Raising a lower bound a few pairs of Majorana operators at a time: two C–H σ bonds of the cation [CH+]=NC

The cation C₂H₄N⁺ (SMILES [CH+]=NC, with its heavy atoms numbered from the left). Bond lengths in Å: C3–H6 1.09; C3–H7 1.10. We keep 4 electrons in 4 atom-centred combinations of RHF/6-31G orbitals, and freeze the other 18. They are 1 = sp(C3→H6), 2 = s(H6), 3 = sp(C3→H7), 4 = s(H7).

Let a_p and b_p remove an up and a down electron from orbital p, and E_pq = a_p†a_q + b_p†b_q. Then H = Σ h_pq E_pq + ½ Σ (pq|rs) (E_pq E_rs − δ_qr E_ps) is defined by these rounded integrals, with h_pq = h_qp and (pq|rs) = (qp|rs) = (rs|pq). Any others are set to zero. That can drop small repulsion integrals, apart from their mean field, which we add to h. With that and the rounding, this H is only a model of the active space. Energies are in millihartree.
h11 = −2210, h22 = −1718, h33 = −2210, h44 = −1718, h12 = −403, h13 = −119, h14 = −61, h23 = −61, h24 = −52, h34 = −402
(11|11) = 782, (11|22) = 489, (11|33) = 641, (11|44) = 373, (22|22) = 822, (22|33) = 373, (22|44) = 261, (33|33) = 782, (33|44) = 489, (44|44) = 822
(12|12) = 14, (13|13) = 68, (34|34) = 14
(11|13) = 31, (11|14) = 20, (11|23) = 8, (11|34) = −21, (22|12) = 27, (22|13) = 25, (22|14) = 13, (22|23) = −17, (33|12) = −21, (33|13) = 31, (33|14) = 8, (33|23) = 20, (44|13) = 25, (44|14) = −17, (44|23) = 13, (44|34) = 27

Number the spin orbitals so that c_p = a_p and c_(p+4) = b_p. Take the Majorana operators x_j = c_j† + c_j and w_j = c_j† − c_j, the second without its usual factor of i, to keep everything real. They all anticommute, and x_j† = x_j, w_j† = −w_j, x_j² = 1 and w_j² = −1. The occupation of spin orbital j is (1 − x_j w_j)/2. Then H is the average of this sum and its image under the exchange of up and down, j ↔ j + 4:
−4476 + 357 x1w1 + 410.5 x1w2 + 38 x1w3 + 38.5 x1w4 − 410.5 w1x2 − 38 w1x3 − 38.5 w1x4 + 191 x2w2 + 38.5 x2w3 + 52 x2w4 − 38.5 w2x3 − 52 w2x4 + 357 x3w3 + 409.5 x3w4 − 409.5 w3x4 + 191 x4w4 + 237.5 x1w1x2w2 + 4 x1w1x2w3 − 4 x1w1w2x3 + 286.5 x1w1x3w3 − 10.5 x1w1x3w4 + 10.5 x1w1w3x4 + 186.5 x1w1x4w4 + 195.5 x1w1x5w5 + 15.5 x1w3x5w5 + 10 x1w4x5w5 − 15.5 w1x3x5w5 − 10 w1x4x5w5 + 244.5 x1w1x6w6 + 4 x1w1x6w7 − 4 x1w1w6x7 + 320.5 x1w1x7w7 − 10.5 x1w1x7w8 + 10.5 x1w1w7x8 + 186.5 x1w1x8w8 + 12.5 x1x2w2w3 + 6.5 x1x2w2w4 − 10.5 x1w2x3w3 + 3.5 x1w2x5w6 − 7 x1w2w5x6 + 13.5 x1w2x6w6 − 10.5 x1w2x7w7 + 4 x1x3w3w4 + 12.5 x1w3x4w4 + 17 x1w3x5w7 − 34 x1w3w5x7 + 12.5 x1w3x6w6 + 15.5 x1w3x7w7 + 12.5 x1w3x8w8 + 6.5 x1w4x6w6 + 4 x1w4x7w7 − 8.5 x1w4x8w8 − 12.5 w1x2w2x3 − 6.5 w1x2w2x4 + 10.5 w1x2x3w3 + 3.5 w1x2w5x6 − 13.5 w1x2x6w6 + 10.5 w1x2x7w7 − 4 w1x3w3x4 − 12.5 w1x3x4w4 + 17 w1x3w5x7 − 12.5 w1x3x6w6 − 15.5 w1x3x7w7 − 12.5 w1x3x8w8 − 6.5 w1x4x6w6 − 4 w1x4x7w7 + 8.5 w1x4x8w8 + 186.5 x2w2x3w3 + 130.5 x2w2x4w4 + 205.5 x2w2x6w6 − 8.5 x2w3x6w6 + 8.5 w2x3x6w6 + 186.5 x2w2x7w7 + 130.5 x2w2x8w8 + 6.5 x2w3x4w4 + 10 x2w3x7w7 + 6.5 x2w3x8w8 − 6.5 w2x3x4w4 − 10 w2x3x7w7 − 6.5 w2x3x8w8 + 237.5 x3w3x4w4 + 195.5 x3w3x7w7 + 244.5 x3w3x8w8 + 3.5 x3w4x7w8 − 7 x3w4w7x8 + 13.5 x3w4x8w8 + 3.5 w3x4w7x8 − 13.5 w3x4x8w8 + 205.5 x4w4x8w8

E₀ is the lowest energy of this finite-basis H for N↑ = 2 up and N↓ = 2 down electrons. ⟨H⟩ is linear in the moments, the expectation values of products of Majorana operators. As H is real, we can take the state to be real. Then products that are minus their own adjoint have moment zero, and so do those that change N↑ by an odd number. We also average the state over the exchange, so that images have the same moment. Minimizing ⟨H⟩ over all values of the moments that meet a chosen set of necessary conditions is a semidefinite program, and gives a lower bound (the moment or sum-of-squares hierarchy, or bootstrap).

The conditions that we impose are:
- Box bounds: every moment is within ±1.
- The square O†O has ⟨O†O⟩ ≥ 0 for every real combination O of the operators in a chosen basis, so that their moment matrix ⟨A†B⟩ is positive semidefinite. The basis can hold 1 and any product of two Majorana operators. The matrix has two blocks: mixed, for those that change N↑ by one, and same-spin, for the others. A moment enters the program when it first appears in H or in a condition, so a larger basis can bring new unknowns. So we test a candidate on the known part of its matrix, leaving out the operators whose products with it are new moments.
- Sum rules: ⟨(2N↑ − 4)P⟩ = ⟨(2N↓ − 4)P⟩ = 0 for every operator P that the basis can hold, where 2N↑ = 4 − x1w1 − x2w2 − x3w3 − x4w4 and 2N↓ = 4 − x5w5 − x6w6 − x7w7 − x8w8.

This H is small enough to diagonalize, so we do that first. To make a trial state, we take the main kets of the exact lowest state, and optimize and round their amplitudes. This trial state, which we don't normalize, gives an upper bound. Its kets give the occupations of the spin orbitals, whose creators stand in that order.
ψ = 100|01101010⟩ + 100|10011010⟩ + 100|10100110⟩ + 100|10101001⟩ + 98|10101010⟩ + 98|01011010⟩ + 98|10100101⟩ + 94|10010110⟩ + 94|01101001⟩ + 70|01100110⟩ + 70|10011001⟩ + 63|01010110⟩ + 63|01011001⟩ + 63|01100101⟩ + 63|10010101⟩ + 37|01010101⟩ + 5|00111100⟩ + 5|11000011⟩ + 4|01101100⟩ + 4|11000110⟩ − 4|00111001⟩ − 4|10010011⟩ + 3|01011100⟩ + 3|11000101⟩ − 3|00110101⟩ − 3|01010011⟩ − 2|11001100⟩ + 2|10101100⟩ + 2|11001010⟩ − 2|00111010⟩ − 2|10100011⟩ − 2|00110011⟩
Its energy is U ≈ −6639.757. By the gap we mean U minus the lower bound, and by a gain or loss a rise or fall of the lower bound. We also use E₀ to judge our progress and decide when to stop.

We start with these operators in the basis:
Block same-spin: all but x1x2, x1x3, x1x4, w1w2, w1w3, w1w4, x2x3, x2x4, w2w3, w2w4, x3x4, w3w4, x5x6, x5x7, x5x8, w5w6, w5w7, w5w8, x6x7, x6x8, w6w7, w6w8, x7x8 and w7w8
The bound is then −6961.

At each step we look for single operators or small groups that would rule out the current minimizer, and shortlist them, mainly by cheap estimates that use ψ. We try each candidate by solving again, and keep the one that raises the bound most per operator. Those that we show or work through are picked afterwards: the winner, and a sample that favours large gains and violations. Choices are made before rounding, and ties or very near ties are broken arbitrarily. Gains, losses and computed bounds follow from the rounded gaps, so a very small gain or loss shows as zero. Moments, matrix entries, weights and other diagnostics are each rounded from unrounded values, so they can disagree in the last digits, or show as zero when small. Numbers are computed in floating point unless they are called proved. Proved bounds are rounded outwards, and the windows between them come from the printed numbers. By the minimizer we mean the optimal moments, taken near their analytic centre if they aren't unique.

The dual solution is a certificate: it writes ⟨H⟩ as the bound plus nonnegative terms, such as weighted squares. A term's slack is its value in ψ, so the slacks add up to the gap and show where the bound, or ψ, falls short. In a tight certificate, an operator's square can therefore have a large weight only if the operator nearly annihilates ψ. A certificate's split into squares isn't unique, so squares that we quote in different places can come from different splits.

Step 1. The gap is 321. We try 29 candidates, and show 11.
Terms with most slack, taking at most one from each block: the square of x2w2 + x4w4 + x6w6 + x8w8 + … with weight 49 has 154.
(a) The minimizer has ⟨x1w1x4w4⟩ = −0.98 (−0.02 in ψ) and ⟨w1x2⟩ = 0.98. For O = x1w1 + 0.7 x1x2 + 0.7 x4w4,
⟨O†O⟩ = 1.98 − 1.4⟨w1x2⟩ + 1.4⟨x1w1x4w4⟩ = 1.98 − 1.37 − 1.37 = −0.76, against 0.59 in ψ.
Adding x1x2 gains 145.
(b) The minimizer has ⟨x1w4x6w7⟩ = −0.97 (0.00 in ψ; coefficient 0 in ⟨H⟩) and ⟨x1w2⟩ = −0.98. For O = w3x5 + 0.7 x2w8 + 0.7 w3w6,
⟨O†O⟩ = 1.98 + 1.4⟨x1w4x6w7⟩ + 1.4⟨x1w2⟩ = 1.98 − 1.36 − 1.37 = −0.75, against 0.62 in ψ.
Adding x2w8, w3x5 and w3w6 gains 3.
Gains from other candidates: w1w2 → 145; x2x4 → 4; x3x4 → 145; w3w4 → 145; x5x6 → 145; x5x7 → 4; w5w6 → 145; x6x8 → 4; w7w8 → 145.
We keep x1x2. To see why x1x2 and x1w1 go together, note that x1x2|10101010⟩ = −x1w1|01101010⟩. These kets have amplitudes 98 and 100 in ψ, so they cancel in x1x2 + 0.98 x1w1. Its square averages to 0.069 in ψ, against 1.0 for x1x2 alone. The new certificate has x1x2 in the square of x1x2 + 0.53 x1w1 − 0.48 x2w2 + 0.31 w1x2 + …, with weight 382, and its cross terms with x1x2 supply all of the coefficient −410.5 of ⟨w1x2⟩ in ⟨H⟩.

Step 2. The gap is 176.1. We try 27 candidates, and show 10.
Terms with most slack: the square of x8w8 + x4w4 − 0.28 x1x2 + 0.24 x2w2 + … with weight 77 has 126.
(a) The minimizer has ⟨w1x4w6x7⟩ = −0.94 (0.00 in ψ; coefficient 0 in ⟨H⟩) and ⟨x3w4⟩ = −0.98. For O = x3x8 + 0.7 w2w5 + 0.7 w4x8,
⟨O†O⟩ = 1.98 + 1.4⟨w1x4w6x7⟩ + 1.4⟨x3w4⟩ = 1.98 − 1.32 − 1.37 = −0.71, against 0.62 in ψ.
Adding w2w5, x3x8 and w4x8 gains 0.1. The new minimizer satisfies this square mainly by moving ⟨w1x4w6x7⟩ from −0.94 to −0.17.
(b) The minimizer has ⟨w3x4⟩ = 0.98. For O = w2x8 + 0.7 w2w7 + 0.7 x3w5,
⟨O†O⟩ = 1.98 − 1.4⟨w3x4⟩ + 1.4⟨w1x4w6x7⟩ = 1.98 − 1.37 − 1.32 = −0.71, against 0.62 in ψ.
Adding w2w7, w2x8 and x3w5 gains 0.1. The new minimizer satisfies this square mainly by moving ⟨w1x4w6x7⟩ from −0.94 to −0.17.
Gains from other candidates: w1w4 → 16.3; x3x4 → 136.4; w3w4 → 137.9; w5w7 → 1.2; x6x7 → 15.6; x7x8 → 136.4; w7w8 → 137.6; w1x7, w1w8 and x4w6 → 0.1.
We keep w3w4. Note that w3w4|01011010⟩ = −x4w4|01101010⟩. These kets have amplitudes 98 and 100 in ψ, so they cancel in w3w4 + 0.98 x4w4. Its square averages to 0.069 in ψ, against 1.0 for w3w4 alone. The new certificate has w3w4 in the square of x4w4 + 0.99 w3w4 + 0.48 x2w2 − 0.06 x2w3 + …, with weight 377, and its cross terms with w3w4 supply 43 of the coefficient 52 of ⟨x2w4⟩ in ⟨H⟩.

Step 3. The gap is 38.2. We try 25 candidates, and show 9.
(a) The minimizer has ⟨x2w4w6x8⟩ = 0.52 (0.02 in ψ; coefficient 0 in ⟨H⟩), ⟨x2w4x6w8⟩ = −0.52 (−0.02 in ψ; coefficient 0 in ⟨H⟩), ⟨x3w4⟩ = −0.96 and ⟨x2w2x4w4⟩ = 0.00. For O = x2w4 + 0.8 x2x3 + 0.4 x6w8 − 0.4 w6x8,
⟨O†O⟩ = 1.96 + 1.6⟨x3w4⟩ + 0.8⟨x2w4x6w8⟩ − 0.8⟨x2w4w6x8⟩ − 0.32⟨x2w2x4w4⟩ = 1.96 − 1.54 − 0.42 − 0.42 + 0.00 = −0.42, against 0.38 in ψ.
Adding x2x3 gains 15.0.
(b) The minimizer has ⟨w1x4w6x7⟩ = −0.89 (0.00 in ψ; coefficient 0 in ⟨H⟩) and ⟨w1x2⟩ = 0.96. For O = w2w5 + 0.7 w2x6 + 0.7 x3x8,
⟨O†O⟩ = 1.98 − 1.4⟨w1x2⟩ + 1.4⟨w1x4w6x7⟩ = 1.98 − 1.34 − 1.25 = −0.61, against 0.62 in ψ.
Adding w2w5, w2x6 and x3x8 gains 0.2. The new minimizer satisfies this square mainly by moving ⟨w1x4w6x7⟩ from −0.89 to −0.28.
Gains from other candidates: x1x3 → 1.8; x1x4 → 15.0; w1w4 → 15.0; w2w3 → 15.0; w2w4 → 1.7; w5w6 and x7x8 → 0.9; w1w6, x2w6 and x4x7 → 0.2.
We keep x2x3. Note that x2x3|10101010⟩ = −w1x3|01101010⟩. These kets have amplitudes 98 and 100 in ψ, so they cancel in x2x3 + 0.98 w1x3. Its square averages to 0.069 in ψ, against 1.0 for x2x3 alone. The new certificate has x2x3 in the square of x2x3 − 0.71 w1x2 − 0.63 x1w2 + 0.6 w1x3 − 0.32 x3w4 + …, with weight 45, and its cross terms with x2x3 supply 29 of the coefficient 52 of ⟨x2w4⟩ in ⟨H⟩.

In tables, O combines the new operators, and perhaps some already in the basis, so that its square has a negative average at the minimizer.

Step 4. The gap is 23.20. We try 24 candidates, and show 8.
The off-diagonal moments that lower the minimizer's energy most, relative to ψ, are ⟨x1w3x5w7⟩ = −0.96 (−0.02 in ψ; coefficient 17 in ⟨H⟩, counting every term with this moment), ⟨w1x3w5x7⟩ = −0.18 (−0.02 in ψ; coefficient 17 in ⟨H⟩), ⟨x2w4⟩ = −0.049 (−0.026 in ψ; coefficient 52 in ⟨H⟩) and ⟨w2x4⟩ = 0.049 (0.026 in ψ; coefficient −52 in ⟨H⟩).
add | O | ⟨O†O⟩ | in ψ | gain
x1x4 | x1w3 + 0.7 x1x4 + 0.7 x5w7 | −0.71 | 0.60 | 11.12
w2w3 | x1w3 + 0.7 w2w3 + 0.7 x5w7 | −0.71 | 0.60 | 13.58
x5x8 | x5w7 + 0.7 x1w3 + 0.7 x5x8 | −0.71 | 0.60 | 11.11
w5w7 | w5x8 + 0.7 w2x3 + 0.7 w5w7 | −0.63 | 0.62 | 1.20
w6w7 | x5w7 + 0.7 x1w3 + 0.7 w6w7 | −0.71 | 0.60 | 12.00
x1x5, w2x5, w3w7 | x1x5 + 0.7 w2x5 + 0.7 w3w7 | −0.71 | 0.60 | 5.21
x1x5, w3w7, x4w7 | w3w7 + 0.7 x1x5 + 0.7 x4w7 | −0.71 | 0.60 | 5.56
x1w7, x1x8, w3x5 | x1w7 + 0.7 x1x8 + 0.7 w3x5 | −0.71 | 0.60 | 5.56
We keep w2w3. Note that w2w3|10101010⟩ = −x1w3|01101010⟩. These kets have amplitudes 98 and 100 in ψ, so they cancel in w2w3 + 0.98 x1w3. Its square averages to 0.069 in ψ, against 1.0 for w2w3 alone. The new certificate has w2w3 in the square of w2w3 − 0.94 x2x3 + 0.75 x1w3 − 0.74 w1x3 + …, with weight 39.

Step 5. The gap is 9.62. We try 21 candidates, and show 10.
(a) The minimizer has ⟨x1w4w5x8⟩ = −0.67 (−0.01 in ψ; coefficient 0 in ⟨H⟩) and ⟨x1w2⟩ = −0.96. For O = x1w4 + 0.8 w2w4 + 0.6 w5x8,
⟨O†O⟩ = 2 + 1.6⟨x1w2⟩ + 1.2⟨x1w4w5x8⟩ = 2.00 − 1.54 − 0.80 = −0.34, against 0.44 in ψ.
Adding w2w4 gains 0.66.
(b) The minimizer has ⟨w3x4⟩ = 0.96. For O = w1x4 + 0.8 w1w3 + 0.6 x5w8,
⟨O†O⟩ = 2 − 1.6⟨w3x4⟩ + 1.2⟨x1w4w5x8⟩ = 2.00 − 1.54 − 0.80 = −0.34, against 0.44 in ψ.
Adding w1w3 gains 0.55.
Gains from other candidates: x1x3 → 0.64; x1x4 → 0.44; x2x4 → 0.56; x5x7 → 0.57; w5w7 → 0.52; w5w8 → 0.42; x1w7, x1x8 and w4w5 → 0.07; w1x7, w1w8 and x4x5 → 0.07.
We keep w2w4.

Step 6. The gap is 8.96. We try 17 candidates, and show 6.
Terms with most slack: the square of x2x3 − 0.99 w2w3 + 0.75 x2w2 + 0.7 w1x3 + … with weight 37 has 4.4.
Off the diagonal, the energy is lowered most by ⟨x1w3w5x7⟩ = 0.09 (0.02 in ψ; coefficient −34 in ⟨H⟩), ⟨x1w3x5w7⟩ = −0.13 (−0.02 in ψ; coefficient 17 in ⟨H⟩), ⟨w1x3w5x7⟩ = −0.12 (−0.02 in ψ; coefficient 17 in ⟨H⟩) and ⟨x1w2w5x6⟩ = −0.86 (−0.96 in ψ; coefficient −7 in ⟨H⟩).
Gains from some candidates: w1w2 → 0.15; w1w3 → 0.36; x2x4 → 0.41; x5x8 → 0.14; w5w7 → 0.33; x6x8 → 0.33.
A larger group can help where its members can't. So when progress is slow, we may also add many of a block's operators at once, and repeatedly drop those that the certificate needs least. Of the groups along the way that are small enough for one step (never over 14) and keep over 15% of the gain that the pruning starts with, we take the one that gains most per operator. Blocks that lack fewer than four operators are left out. A dash means that the operators added gain too little to be worth pruning, or that pruning left no such group. In block mixed the pruning starts from only 40 of the missing operators.
block | missing operators | gain from all | group left by pruning | its gain | per operator
same-spin | 19 | 1.59 | w5w6, w5w7, w5w8, w6w7, w7w8 | 1.48 | 0.30
mixed | 64 | 5.43 | x1w5, w1x5, w1w5, w1w6, x2x5, x2w5, w2x5, w2w5, x3x7, x3w7 | 1.71 | 0.17
We keep x2x4.

Step 7. The gap is 8.55. We try 36 candidates, and show 4.
Gains from some candidates: x1x4 → 0.00; w1w4 → 0.00; x5x8 and w5w8 → 0.06; x5x8, w5w8 and x6x8 → 0.06.
We again add many operators at once and prune them. In block mixed the pruning starts from only 40 of the missing operators.
block | missing operators | gain from all | group left by pruning | its gain | per operator
same-spin | 18 | 1.18 | w5w6, w5w8, w6w7, w7w8 | 1.15 | 0.29
mixed | 64 | 5.03 | x1x6, x1w6, w1x5, w1w5, w1x6, w1w6, x2w6, x3x7, x3w7, x3x8 | 1.76 | 0.18
We keep w5w6, w5w8, w6w7 and w7w8.

Step 8. The gap is 7.40. We try 17 candidates, and show 7.
Gains from some candidates: x1x3 and w1w3 → 0.00; w1w3 → 0.00; w1w4 → 0.00; x5x6 → 0.00; x5x7 and w5w7 → 0.00; w6w8 → 0.00; x7x8 → 0.00.
We again add many operators at once and prune them. In block mixed the pruning starts from only 40 of the missing operators.
block | missing operators | gain from all | group left by pruning | its gain | per operator
same-spin | 14 | 0.03 | – | – | –
mixed | 64 | 4.17 | x1x6, x1w6, w1x5, w1w5, w1x6, w1w6, x2w5, x3x7, x3w7 | 1.65 | 0.18
We keep x1x6, x1w6, w1x5, w1w5, w1x6, w1w6, x2w5, x3x7 and x3w7.

With 19 operators added, the bound is −6645.51 and the gap is 5.75. We stop here to keep the program small.

Gains from completing one block: same-spin → 0.25; mixed → 2.52.
Putting every allowed operator into the basis would leave a gap of 1.306.

A cheaper search takes the candidate with the highest score per operator at each step, without trying the others. Let −v be the lowest eigenvalue that the candidate's block would have at the minimizer, and s the average in ψ of that eigenvector's square. From the same start, each score picks up to 19 operators, and stops sooner if it finds no candidate that fits. These are its picks, and the gap after each:
By the violation v: x1x2 → 176.1; w3w4 → 38.2; x2x3 → 23.20; x1x4 → 12.08; x1x3 → 11.08; x2x4 → 10.47; x3x4 → 7.43; w2w4 → 7.41; w1w3 → 7.40; w1w2 → 7.39; w2w3 → 7.38; w1w4 → 7.37.
By the relative violation v/(v + s): x3x4 → 176.1; w1w2 → 38.2; w2w4 → 36.5; x2x4 → 35.5; x1x3 → 35.4; w1w4 → 19.15; x1x4 → 8.54; x1x2 → 8.53; x2x3 → 7.40; w1w3 → 7.39; w3w4 → 7.38; w2w3 → 7.37.
By their product v²/(v + s): x3x4 → 176.1; w1w2 → 38.2; w1w3 → 36.4; w2w3 → 22.26; w1w4 → 11.08; w2w4 → 10.47; w3w4 → 7.43; x2x4 → 7.41; x2x3 → 7.40; x1x3 → 7.39; x1x2 → 7.38; x1x4 → 7.37.
The search above, which also added many operators at once and pruned them, left 5.75 after 19 operators.

The sum-of-squares certificate for the conditions that we chose, rounded to rational numbers and verified in exact arithmetic, proves E₀ ≥ −6645.52. These are some of its main squares:
weight | operator | slack
289 | x4w4 + 0.98 w3w4 + 0.29 x2w2 + 0.27 x8w8 + … | 0.5
150 | x2w2 + 0.69 x6w6 − 0.68 x1x2 + 0.39 x5w5 + … | 0.4
111 | w5w6 + 0.59 x6w6 − 0.39 x5w5 + 0.31 x8w8 + … | 0.2
74 | w1w5 + 0.82 w1x6 − 0.21 x1w6 + 0.2 x2w5 + … | 0.4
72 | w1w6 + 0.97 w1x5 − 0.2 x1x6 − 0.19 w1x6 + … | 0.5
66 | w7w8 + 0.97 x8w8 + 0.47 x6w6 + 0.46 x5w5 + … | 0.3
Note that x4w4|01011010⟩ = −w3w4|01101010⟩. These kets have amplitudes 98 and 100 in ψ, so they cancel in x4w4 + 0.98 w3w4. Its square averages to 0.069 in ψ, against 1.0 for x4w4 alone.

With the trial state, we have proved −6645.52 ≤ E₀ ≤ −6639.75, a window of 5.77. Our earlier diagonalization gave E₀ ≈ −6639.99, so the lower bound is off by 5.53 and the upper by 0.24.